Moment bounds for a dimer of e_g ions with five electrons

The cluster has four orbitals and five electrons, with model parameters in eV:
- ions A and B: orbitals z² and x²−y² at ε = 0, with x²−y² raised by 0.5; U = 5, J = 0.8
Each atom has Σ εᵢnᵢ + U Σ nᵢ↑nᵢ↓, plus Kanamori's (U − 5J/2)nᵢnⱼ − 2J Sᵢ·Sⱼ + J(c†ᵢ↑c†ᵢ↓cⱼ↓cⱼ↑ + h.c.) for each pair of its orbitals. The hopping −t Σσ (c†ᵢσ cⱼσ + h.c.) has t = 0.8 for A(z²)–B(z²); t = 0.2 for A(x²−y²)–B(x²−y²).

E(S) is this finite model's lowest energy with total spin S, measured from 14.6 eV, the rounded minimum without hopping. Do high-degree operators on single atoms or bilinears between atoms give the better lower bound?

Bounds are rounded outwards (lower ones down, upper ones up, after a tiny safety margin that can shift even round values). Gaps and percentages come from the printed numbers, and those marked ≤ are rounded up.

Writing n(s) for n electrons with spin s, the interacting atoms have these lowest energies at and near their fillings:
- A and B: 1(1/2) at 0; 2(0) at 4.557; 2(1) at 3.1; 3(1/2) at 11.5; 4(0) at 23

Without hopping, a lowest state has 2(1) on A and 3(1/2) on B, at 3.1 + 11.5. With it, numerical eigenvectors give E(1/2) ≤ −0.62530 and E(3/2) ≤ −0.79999. For certified lower bounds we minimize ⟨H⟩ over symmetric moments that make ⟨X†Y⟩ positive semidefinite for X and Y in one list for the whole cluster, in a state annihilated by Σnᵢ − 5, by the total Sᶻ − S and S⁺, and by operators that lead to an impossible sector. The list always has 1, c, c† and the bilinears within each atom.

One route adds the bilinears between atoms, which gives the D, Q and G conditions. The other makes each interacting atom's density matrix positive, and adds the spin-½ parts of its cubic operators c†cc and quintic ones c†c†ccc, with adjoints, in which just one orbital, a hopping one, appears an odd number of times. For example, with A's orbitals numbered in order, the commutator of c₁↑ with that atom's energy is 5n₁↓c₁↑ + 2.6n₂↑c₁↑ + 3.4n₂↓c₁↑ − 0.8S⁻₂c₁↓ + 0.8c†₁↓c₂↓c₂↑. Spin dressing adds Sᶻc↑ + S⁻c↓, with an ion's spin and another atom's hopping electron.

constraints | moments for each S | seconds | E(1/2) ≥ | E(3/2) ≥ | gap/|E(1/2)|
atomic density matrices | 51, 51 | 0.2 | −1.301 | −0.80001 | 108%
those + cubic | 107, 107 | 0.3 | −0.959 | −0.80001 | 53%
those + cubic + quintic | 227, 227 | 0.9 | −0.899 | −0.80001 | 44%
DQG | 66, 66 | 0.2 | −0.803 | −0.80001 | 28%
DQG + atomic density matrices | 71, 71 | 0.6 | −0.6355 | −0.80001 | 1.6%
both routes | 231, 231 | 1.1 | −0.62531 | −0.80001 | ≤0.01%
both + spin dressing | 257, 257 | 1.6 | −0.62531 | −0.80001 | ≤0.01%

For the doublet, which hopping takes down to −0.625 eV, the atomic route leaves 1.5 times the gap that DQG does. The trial states put the doublet 174.69 meV above the quartet, and the table proves at least 174.68 meV. These are some uncertified optimal moments for S = 1/2, each rounded on its own, where a hop is Σσ (c†c + h.c.).

mean of | first row | with cubic | DQG | last row | trial state, symmetrized
electrons in A(z²) | 1.000 | 1.395 | 1.337 | 1.500 | 1.500
electrons in A(x²−y²) | 1.500 | 1.105 | 1.163 | 1.000 | 1.000
spin squared on A | 1.375 | 1.361 | 1.263 | 1.294 | 1.294
hop A(z²)–B(z²) | 2.000 | 1.204 | 0.714 | 0.867 | 0.867
hop A(x²−y²)–B(x²−y²) | 1.000 | 0.635 | 0.453 | 0.392 | 0.392
spin product of A and B | −1.000 | −0.986 | −0.888 | −0.919 | −0.919

Scaling every hopping changes the comparison as follows, leaving out S = 3/2 (within 1 meV throughout).

S | factor | E(S) ≤ | with cubic | gap | DQG | gap
1/2 | 0.25 | −0.1188 | −0.2038 | 72% | −0.471 | 296%
1/2 | 0.5 | −0.2680 | −0.423 | 58% | −0.541 | 102%
1/2 | 2 | −1.4680 | −2.088 | 42% | −1.683 | 15%
1/2 | 4 | −4.6029 | −4.857 | 5.5% | −4.6344 | 0.68%